The one-dimensional soft-Coulomb model of [He–H–He]⁺

Four electrons on a continuous line repel by w(r) = 1/√(r² + 0.5625), in atomic units. Fixed nuclei of charges 2, 1 and 2 at x = −1.75, −0.25 and 1.75 attract each with v(x) = −2/√((x + 1.75)² + 0.5625) − 1/√((x + 0.25)² + 0.5625) − 2/√((x − 1.75)² + 0.5625). E is the lowest triplet. Nuclear repulsion is not included.

Bounds, including those on v, orbital energies and Onsager's cost, are rounded outwards (lower ones down, upper ones up). Gaps and the percentage recovered come from the printed numbers.

Cutting the line at ±11 with Neumann conditions can only lower E, and v ≥ −0.465 outside. With one, two, three or four electrons out there, their repulsion dropped and the rest bounded as below, the energy is at least −7.976 − 0.465 = −8.441, −6.037 − 2 × 0.465 = −6.967, −3.342 − 3 × 0.465 = −4.737 or −4 × 0.465 = −1.860. So a lower bound for |x| < 11 holds on the whole line, up to −8.441.

At the nuclei, v(−1.75) = −8/3 − 1/√2.8125 − 2/√12.8125 = −3.822, v(−0.25) = −2/√2.8125 − 4/3 − 2/√4.5625 = −3.462 and v(1.75) = −2/√12.8125 − 1/√4.5625 − 8/3 = −3.694. Inside the cuts, orbitals 1 to 5 have energies of at least −3.342, −3.003, −2.362, −1.688, −1.263. Dropping w gives E ≥ −2 × 3.342 − 3.003 − 2.362 = −12.049.

Onsager: w is positive definite, so the four electrons with countercharges 1.1, 1 and 1.2 at −1.75, −0.25 and 1.75 have energy ≥ 0, self-terms included. In place of their repulsion, v becomes −0.9/√((x + 1.75)² + 0.5625) − 0.8/√((x − 1.75)² + 0.5625), at a cost of ½(4 + 1.1² + 1² + 1.2²)w(0) + 1.1w(1.5) + 1.2w(2) + 1.32w(3.5) ≤ 6.687. The new levels inside the cuts give E ≥ −2 × 1.035 − 0.858 − 0.441 − 6.687 = −10.056, recovering 61% of w's effect (about 3.26).

A preliminary trial state gives E ≤ −8.78. Bazley's inequality w ≥ P[P(w + c)⁻¹P]⁻¹P − c holds for any projection P and shift c > 0. If P keeps the orbital products with energy under the cutoff −8.78 + 6c, all others stay at or above −8.78, and a finite matrix gives the bound. Projected singly, the pairs in the orbitals (1,1,2,3), even or odd under exchange, would trade means for harmonic means:
pair | number | ⟨w⟩ | 1/⟨1/(w + 0.02)⟩ − 0.02
(1,1) even | 1 | 0.801 | 0.646
(1,2) odd | 1.5 | 0.612 − 0.190 ≈ 0.422 | 0.372
(1,2) even | 0.5 | 0.612 + 0.190 ≈ 0.802 | 0.631
(1,3) odd | 1.5 | 0.652 − 0.127 ≈ 0.525 | 0.454
(1,3) even | 0.5 | 0.652 + 0.127 ≈ 0.779 | 0.534
(2,3) odd | 1 | 0.602 − 0.138 ≈ 0.464 | 0.358
First order is about −12.049 + 0.801 + 1.5 × 0.422 + 0.5 × 0.802 + 1.5 × 0.525 + 0.5 × 0.779 + 0.464 ≈ −8.573. The cutoff −8.66 keeps 102 triplets and gives −8.826. The best trial state's main configurations in the first eight orbitals have these uncertified weights.
orbitals | energy | in that matrix's lowest state | in the best trial state
(1,1,2,3) | −2 × 3.342 − 3.003 − 2.362 = −12.049 | 0.8219 | 0.8106
(1,1,2,5) | −2 × 3.342 − 3.003 − 1.263 = −10.950 | 0.0853 | 0.0913
(1,1,3,4) | −2 × 3.342 − 2.362 − 1.688 = −10.734 | 0.0356 | 0.0383
(1,2,2,4) | −3.342 − 2 × 3.003 − 1.688 = −11.036 | 0.0180 | 0.0180
(1,2,3,3) | −3.342 − 3.003 − 2 × 2.362 = −11.069 | 0.0169 | 0.0154
(1,2,3,4) | −3.342 − 3.003 − 2.362 − 1.688 = −10.395 | 0.0062 | 0.0067
(1,1,2,4) | −2 × 3.342 − 3.003 − 1.688 = −11.375 | 0.0062 | 0.0058
all others | – | 0.0099 | 0.0139

Rayleigh–Ritz with walls at ±11 gives upper bounds, and gaps are relative to w's effect, 3.26.
c | cutoff | Neumann states | lower | upper | gap | time
0.02 | −8.66 | 102 | −8.826 | −8.778 | 1.5% | 80 ms
0.2 | −7.58 | 285 | −8.803 | −8.783 | 0.61% | 0.13 s
0.5 | −5.78 | 1159 | −8.7919 | −8.7854 | 0.20% | 0.83 s
At the fixed cutoff −7.58, c = 0.01 gives −8.810, c = 0.1 gives −8.806, c = 0.2 gives −8.803 and c = 0.22 gives only the omitted states' −7.58 − 6 × 0.22 = −8.9. Altogether −8.7919 ≤ E ≤ −8.7854.

Moving the three nuclei gives:
spacings | nuclear repulsion | that plus E
0.5, 1 | 2w(0.5) + 2w(1) + 4w(1.5) = 6.2039 | [−4.444, −4.433]
1, 1.5 | 2w(1) + 2w(1.5) + 4w(2.5) = 4.3251 | [−5.279, −5.263]
1.5, 2 | 2w(1.5) + 2w(2) + 4w(3.5) = 3.24639 | [−5.5456, −5.5390]
2, 2.5 | 2w(2) + 2w(2.5) + 4w(4.5) = 2.5794 | [−5.631, −5.619]
3, 3.5 | 2w(3) + 2w(3.5) + 4w(6.5) = 1.8168 | [−5.654, −5.637]
The total falls at each step outwards.